The best order of 6 unequal inverse-square repellers on a ring

6 classical particles move on a circle of radius 1: 2 of kind A (charge q = 1), 2 of kind B (charge q = 2), 1 of kind C (charge q = 4) and 1 of kind D (charge q = 9). A pair at chord distance r adds qq′/r². Find the order in the ground state, and enclose its energy E₀.

Bounds, including the cost of other orders, are rounded outwards (lower ones down, upper ones up), and the closest rival's energy down and its slack up. Percentages come from the printed bounds.

Clusters first. Each pair is best off diametrically opposite, which gives AA 1 × 0.25, AB 4 × 0.5, AC 2 × 1, AD 2 × 2.25, BB 1 × 1, BC 2 × 2, BD 2 × 4.5, CD 1 × 9. So E₀ ≥ 31.75. The sum of a triple's three such pair energies has the minimum (certified as below) AAB 1.640 (×2), AAC 2.843 (×1), AAD 5.693 (×1), ABB 2.618 (×2), ABC 4.448 (×4), ABD 8.770 (×4), ACD 14.605 (×2), BBC 6.562 (×1), BBD 12.541 (×1), BCD 19.569 (×2). Each pair lies in 4 triples, and dividing the total by 4 gives E₀ ≥ 39.34. The 15 clusters of 4, divided by 6, give 46.65. The 6 clusters of 5, divided by 4, give 54.08.

In a fixed cyclic order a pair's angle θ stays between 0 and 2π, and with r = 2 sin(θ/2) its energy has a second derivative of at least (1/8)qq′. Under shifts δ with Σqδ = 0, the pairs' Taylor terms ½ × (1/8)qq′(δ − δ′)² add up to (19/16)Σqδ², as Σq = 19. So trial angles with net torques G (per radian) bound their whole order by E ≥ E_trial − Σ (4/19)G²/q. Take ABCBAD at 0, 45, 109, 173, 218, 289 degrees. For each later particle, a row gives the distance, the pair energy and the torque on that particle, each calculated from the angles.
A₁ | 0.765, 3.41421, 8.243 | 1.628, 1.50879, 1.076 | 1.996, 0.50187, 0.031 | 1.891, 0.27964, −0.096 | 1.161, 6.67228, −9.354
B₂ | 1.06, 7.12214, 11.398 | 1.798, 1.23788, 0.604 | 1.996, 0.50187, 0.031 | 1.696, 6.25708, −3.91
C₃ | 1.06, 7.12214, 11.398 | 1.628, 1.50879, 1.076 | 2, 9, 0
B₄ | 0.765, 3.41421, 8.243 | 1.696, 6.25708, 3.91
A₅ | 1.161, 6.67228, 9.354
particle | G | slack
A₁ | 0.1 | 0.00211
B₂ | 0.12 | 0.00152
C₃ | 0 | 0
B₄ | −0.12 | 0.00152
A₅ | −0.1 | 0.00211
D₆ | 0 | 0
The rows' pair energies sum to 12.37679 + 15.11897 + 17.63093 + 9.67129 + 6.67228. The minimum for ABCBAD is therefore in [61.4629, 61.4703].

trial for ABCBAD | lower | upper | gap/E₀
equal spacing | −5 | 65 | 114%
equilibrium rounded to 5° | 61.22 | 61.50 | 0.46%
equilibrium rounded to 1° | 61.4629 | 61.4703 | 0.012%
equilibrium rounded to 0.1° | 61.46938 | 61.46954 | 0.00026%
Measured from the final upper bound, the cluster bounds leave 48%, 36%, 24% and 12%.

The closest rival, ABBCAD, taken at 0, 44.5, 96.4, 160, 216.4, 289.2, has the torques 0.016, −0.013, 0.046, −0.026, 0.015, −0.036, so it can't go below its energy less its slack, 61.5493 − 0.0005 = 61.5488. Certifying all 16 orders (up to rotation and reflection) at their equilibria, in interval arithmetic, took 0.03 s.
rank | order | spacings, each to the nearest degree | E, at least
1 | ABCBAD | 45, 64, 64, 45, 71, 71 | 61.46952
2 | ABBCAD | 44, 52, 64, 56, 73, 71 | 61.5492
3 | ABCABD | 45, 64, 54, 44, 82, 71 | 61.677
4 | AACBBD | 37, 54, 64, 53, 83, 70 | 61.729
5 | ABBDAC | 43, 52, 83, 73, 56, 53 | 61.798
6 | ABACBD | 44, 43, 53, 65, 84, 71 | 61.825
7 | ABDBAC | 44, 82, 82, 44, 54, 54 | 61.890
8 | ABCADB | 43, 63, 56, 73, 82, 43 | 61.903
9 | AABCBD | 36, 43, 63, 65, 84, 70 | 61.984
10 | AABDBC | 35, 43, 82, 83, 65, 52 | 62.282
11 | ABBACD | 44, 51, 43, 53, 98, 70 | 62.416
12 | ABABCD | 44, 42, 42, 63, 98, 70 | 62.60
13 | AABBCD | 36, 42, 51, 64, 98, 69 | 62.61
14 | ABABDC | 43, 42, 43, 81, 98, 53 | 62.80
15 | AABBDC | 35, 42, 52, 82, 98, 52 | 62.94
16 | AABCDB | 34, 42, 63, 98, 81, 42 | 63.11
The first equilibrium's energy is at most 61.46953. So 61.46952 ≤ E₀ ≤ 61.46953, and the ground state is ABCBAD. Any inequivalent order costs at least 0.079 more, about 0.13% of E₀.